Low levels of a harmonic trap with a Gaussian dimple in six dimensions, bounded by tangent power laws

In the continuum in six dimensions, H = −½∇² + V(r) (ħ = 1, unit mass), with V(r) = r²/2 − e^(−8r²). A level (n,ℓ) has n radial nodes and angular momentum ℓ. Bound (0,0), (0,1), (1,0), (0,2), (2,0), (2,1), (1,3) and (3,0), with errors relative to each level's kinetic energy.

Bounds are rounded outwards (lower ones down, upper ones up). Errors and gaps come from the printed numbers.

Here V′ = r + 16r e^(−8r²) is positive, and V″ = 1 + (16 − 256r²)e^(−8r²). If V is a convex function of h(r), each tangent c + a h lies below V and bounds every level from below, by min–max. Concavity gives upper bounds. Any contact radius t is valid. The tables round the best t, and give the tangent's a and c, the level in the potential a h, and the bound that results. Errors are measured from the middle of the node count's intervals, in the last table.

For h = −1/r, rV″ + 2V′ = 3r + (48r − 256r³)e^(−8r²) is positive, so V is convex in h. Then a = t³ + 16t³e^(−8t²) and c = 1.5t² + (16t² − 1)e^(−8t²). The Coulomb levels give E ≥ c − 0.5a²/N², with N = n + ℓ + 2.5. This is best where t³V′ = t⁴ + 16t⁴e^(−8t²) equals N².
level | N | t | a | c | level of a h | lower | error
(0,0) | 2.5 | 1.58 | 3.94431 | 3.74460 | −1.24461 | 2.49 | 34%
(0,1) | 3.5 | 1.87 | 6.539203 | 5.245350 | −1.745354 | 3.49 | 25%
(1,0) | 3.5 | 1.87 | 6.539203 | 5.245350 | −1.745354 | 3.49 | 60%
(0,2) | 4.5 | 2.1 | 9.261 | 6.615 | −2.118 | 4.49 | 20%
(2,0) | 4.5 | 2.1 | 9.261 | 6.615 | −2.118 | 4.49 | 71%
(2,1) | 5.5 | 2.3 | 12.167 | 7.935 | −2.447 | 5.48 | 63%
(1,3) | 6.5 | 2.5 | 15.625 | 9.375 | −2.889 | 6.48 | 38%
(3,0) | 5.5 | 2.3 | 12.167 | 7.935 | −2.447 | 5.48 | 78%

For h = r², rV″ − V′ = −256r³e^(−8r²) is negative, so V is concave in h. Then a = 0.5 + 8e^(−8t²) and c = (−1 − 8t²)e^(−8t²). The oscillator gives E ≤ c + M√(0.5a), with M = 4n + 2ℓ + 6. This is best where t³V′ = t⁴ + 16t⁴e^(−8t²) equals 0.25M².
level | M | t | a | c | level of a h | upper | error
(0,0) | 6 | 1.73 | 0.500000 | −1×10⁻⁹ | 3.00000 | 3.0000 | 0.092%
(0,1) | 8 | 2 | 0.5000000 | −4×10⁻¹³ | 4.000000 | 4.00000 | 0.0077%
(1,0) | 10 | 2.2 | 0.500000 | −6×10⁻¹⁶ | 5.00000 | 5.0001 | 0.14%
(0,2) | 10 | 2.2 | 0.50000000 | −6×10⁻¹⁶ | 5.0000000 | 5.000001 | 0.00072%
(2,0) | 14 | 2.6 | 0.500000 | −2×10⁻²² | 7.00000 | 7.0001 | 0.15%
(2,1) | 16 | 2.8 | 0.5000000 | −4×10⁻²⁶ | 8.000000 | 8.00001 | 0.025%
(1,3) | 16 | 2.8 | 0.500000000 | −4×10⁻²⁶ | 8.00000000 | 8.0000001 | 0.00023%
(3,0) | 18 | 3 | 0.500000 | −4×10⁻³⁰ | 9.00000 | 9.0001 | 0.16%

A validated node count gives the true levels. They are shown with the gap between the best bounds above and the uncertified kinetic energy and mean radius:
level | E between | envelope gap | ⟨T⟩ | ⟨r⟩
(0,0) | 2.99861 and 2.99862 | 34% | 1.50 | 1.66
(0,1) | 3.999846 and 3.999848 | 26% | 2.00 | 1.94
(1,0) | 4.99668 and 4.99669 | 60% | 2.50 | 2.07
(0,2) | 4.999982 and 4.999984 | 20% | 2.50 | 2.18
(2,0) | 6.99468 and 6.99469 | 72% | 3.51 | 2.42
(2,1) | 7.999028 and 7.999029 | 63% | 4.00 | 2.62
(1,3) | 7.999990 and 7.999992 | 38% | 4.00 | 2.70
(3,0) | 8.99281 and 8.99282 | 78% | 4.51 | 2.73

Of the seven steps between these levels in order of energy, the envelopes prove (0,0) < (0,1).

Where the rounded working above lands on a short decimal, the bound is taken one unit further out, to allow for the digits not shown.